Bound states of a waveguide dead end with one lead

· · · A · · B →
· · C D · E F ·
· G H I · J K ·
L M N O P Q · ·
R S T · U · · ·
V · · · · · · ·

A to V are unit squares. The arrow continues its row or column to infinity. With hard walls, bound the eigenvalues λₙ of −∇² below the continuum.

Bounds are rounded outwards (lower ones down, upper ones up). Gaps and binding energies come from the printed numbers.

The lead is 1 wide, so the continuum's edge is π² = 9.869604. Hersch's method gives each shared border its own number p, and adds p∫ψ² over that border to the energy on one side and −p∫ψ² on the other, which changes nothing in total. Each piece then separates into intervals with these Robin coefficients at their ends (∞ at walls), and λ₁ is at least the lowest piece's level. The table gives each interval's two coefficients and its ground state, with rounded constants and coordinates measured within the piece, and adds up the exact levels, each rounded down.

piece | x ends: ground state | y ends: ground state | level ≥
A | (∞, ∞): sin(πx) | (−2.8, ∞): sinh(2.78(1−y)) | 9.86 − 7.72 = 2.14
B | (∞, 2.83): sin(2.43x) | (−2, ∞): sinh(1.92(1−y)) | 5.91 − 3.67 = 2.24
C | (∞, 0.2): sin(1.69x) | (−1.3, ∞): sinh(0.978(1−y)) | 2.85 − 0.96 = 1.89
D | (−0.2, ∞): sin(1.43(1−x)) | (−0.8, 2.8): sinh(0.380(1−y) + 0.14) | 2.05 − 0.15 = 1.90
E | (∞, −0.5): sin(1.17x) | (−0.8, ∞): sin(0.759(1−y)) | 1.35 + 0.57 = 1.92
F | (0.5, ∞): sin(1.84(1−x)) | (−1.3, 2): sinh(1.25(1−y) + 0.73) | 3.37 − 1.57 = 1.80
G | (∞, −0.7): sin(0.921x) | (−0.6, ∞): sin(1.05(1−y)) | 0.84 + 1.10 = 1.94
H | (0.7, 0.5): cos(1.04x − 0.59) | (−0.1, 1.3): cos(0.868y + 0.11) | 1.08 + 0.75 = 1.83
I | (−0.5, ∞): sin(1.17(1−x)) | (−0.1, 0.8): cos(0.707y + 0.14) | 1.35 + 0.49 = 1.84
J | (∞, 1.7): sin(2.22x) | (−1.7, 0.8): cosh(1.74(1−y) + 0.50) | 4.94 − 3.03 = 1.91
K | (−1.7, ∞): sinh(1.55(1−x)) | (∞, 1.3): sin(2.12y) | −2.42 + 4.49 = 2.07
L | (∞, −1.4): sinh(1.14x) | (0.4, ∞): sin(1.79(1−y)) | −1.31 + 3.20 = 1.89
M | (1.4, −0.1): sin(0.892x + 0.57) | (0.5, 0.6): cos(1.00y − 0.46) | 0.79 + 1.00 = 1.79
N | (0.1, 1): cos(0.929x − 0.11) | (1.2, 0.1): cos(0.985y − 0.88) | 0.86 + 0.96 = 1.82
O | (−1, 2): sinh(0.871(1−x) + 0.47) | (∞, 0.1): sin(1.63y) | −0.76 + 2.66 = 1.90
P | (−2, 1.8): cosh(2.00(1−x) + 1.5) | (2.8, ∞): sin(2.43(1−y)) | −4.02 + 5.89 = 1.87
Q | (−1.8, ∞): sinh(1.68(1−x)) | (∞, 1.7): sin(2.22y) | −2.82 + 4.94 = 2.12
R | (∞, −0.6): sin(1.05x) | (2.8, −0.4): sin(0.834y + 0.29) | 1.10 + 0.69 = 1.79
S | (0.6, 0): cos(0.705(1−x)) | (∞, −0.5): sin(1.17y) | 0.49 + 1.35 = 1.84
T | (0, ∞): cos(πx/2) | (∞, −1.2): sinh(0.790y) | 2.46 − 0.63 = 1.83
U | (∞, ∞): sin(πx) | (∞, −2.8): sinh(2.78y) | 9.86 − 7.72 = 2.14
V | (∞, ∞): sin(πx) | (∞, −2.8): sinh(2.78y) | 9.86 − 7.72 = 2.14

The lead at B, with p = −2.83, has π² − 2.83² ≥ 1.86. So λ₁ ≥ 1.79.

Cutting off a lead 1.5 widths down with a Robin wall of coefficient κ leaves a tail that costs at least its threshold minus κ². So λₙ is at least the smaller of that and the cut region's n-th level, which finite elements bound by Lehmann–Goerisch. The same functions, with tails that decay at the rate κ, give upper bounds. Binding is the edge minus the upper bound.

n | κ | lower | upper | binding/edge | gap/binding
1 | 2.795 | 2.05309 | 2.05311 | 79.2% | 0.00026%
2 | 2.523 | 3.49962 | 3.49965 | 64.5% | 0.00047%
3 | 2.323 | 4.47016 | 4.47021 | 54.7% | 0.00093%
4 | 2.102 | 5.44698 | 5.44703 | 44.8% | 0.0011%
5 | 1.861 | 6.40296 | 6.40317 | 35.1% | 0.0061%
6 | 1.668 | 7.08591 | 7.08606 | 28.2% | 0.0054%
7 | 1.428 | 7.82690 | 7.82728 | 20.7% | 0.019%
8 | 1.047 | 8.77180 | 8.77204 | 11.1% | 0.022%
9 | 0.6626 | 9.43004 | 9.43039 | 4.45% | 0.080%

Neumann cuts at the arrows' tails leave level 10 at or above 10.26, so exactly nine levels lie below the edge. The maps give the trial probabilities in percent (uncertified), with the sign of ψ, or ± where both signs matter.

n = 1, with under 1% in the lead:
 ·  ·  · <1  ·  · <1
 ·  ·  2  2  · <1 <1
 ·  6 20  7  · <1 <1
 2 19 25  5 <1 <1  ·
 1  7  4  · <1  ·  ·
<1  ·  ·  ·  ·  ·  ·

n = 2, with under 1% in the lead:
  ·   ·   ·  <1   ·   ·  <1
  ·   ·  −6  −7   ·  <1  <1
  ·  <1 −16 −15   ·  <1  <1
 +6 +17  ±4  −4  <1  <1   ·
 +7 +15  +3   ·  <1   ·   ·
 <1   ·   ·   ·   ·   ·   ·

n = 3, with under 1% in the lead:
  ·   ·   ·  <1   ·   ·  +1
  ·   ·  <1  <1   · +22 +27
  ·  <1  <1  <1   · +27 +22
 <1  <1  <1  <1  <1  +1   ·
 <1  <1  <1   ·  <1   ·   ·
 <1   ·   ·   ·   ·   ·   ·

n = 4, with under 1% in the lead:
  ·   ·   ·  −1   ·   ·  <1
  ·   · −11 −16   ·  <1  <1
  ·  +1  ±6  −7   ·  <1  <1
 −8  ±6 +17  +3  <1  <1   ·
−14  −7  +2   ·  <1   ·   ·
 −1   ·   ·   ·   ·   ·   ·

n = 5, with under 1% in the lead:
  ·   ·   ·  <1   ·   ·  <1
  ·   ·  −2  −1   ·  <1  <1
  · −16 ±11  +9   ·  <1  <1
 ±1  −9  ±7 +25  +8  +1   ·
 +3  +4  +2   ·  +1   ·   ·
 <1   ·   ·   ·   ·   ·   ·

n = 6, with under 1% in the lead:
  ·   ·   ·  +1   ·   ·  <1
  ·   ·  +4 +10   ·  <1  <1
  ·  −6  ±5  ±2   ·  <1  <1
 −8  ±7 ±10  −4  −4  −1   ·
 −7 ±10 +20   ·  −1   ·   ·
 <1   ·   ·   ·   ·   ·   ·

n = 7, with under 1% in the lead (rounding makes the sum 98%):
  ·   ·   ·  <1   ·   ·  −2
  ·   ·  +2  +3   ·  −1  −5
  ·  +1  ±2  −2   ·  +6  <1
 −1  +2  ±2  ±3 +35 +20   ·
 −3  ±1  <1   ·  +7   ·   ·
 <1   ·   ·   ·   ·   ·   ·

n = 8, with 11% in the lead:
  ·   ·   ·  <1   ·   · +28
  ·   ·  <1  +1   ·  ±2 +20
  ·  +1  −1  <1   · −14  −3
 <1  +2  −1  +2  +8  ±2   ·
 −2  <1  <1   ·  +2   ·   ·
 <1   ·   ·   ·   ·   ·   ·

n = 9, with 3% in the lead:
  ·   ·   ·  +1   ·   ·  −4
  ·   ·  ±2  +7   ·  <1  ±1
  ·  ±2 −15  +5   ·  ±1  <1
 +4 +17  ±1  +6  −3  −3   ·
−11  −6  −4   ·  −1   ·   ·
 −3   ·   ·   ·   ·   ·   ·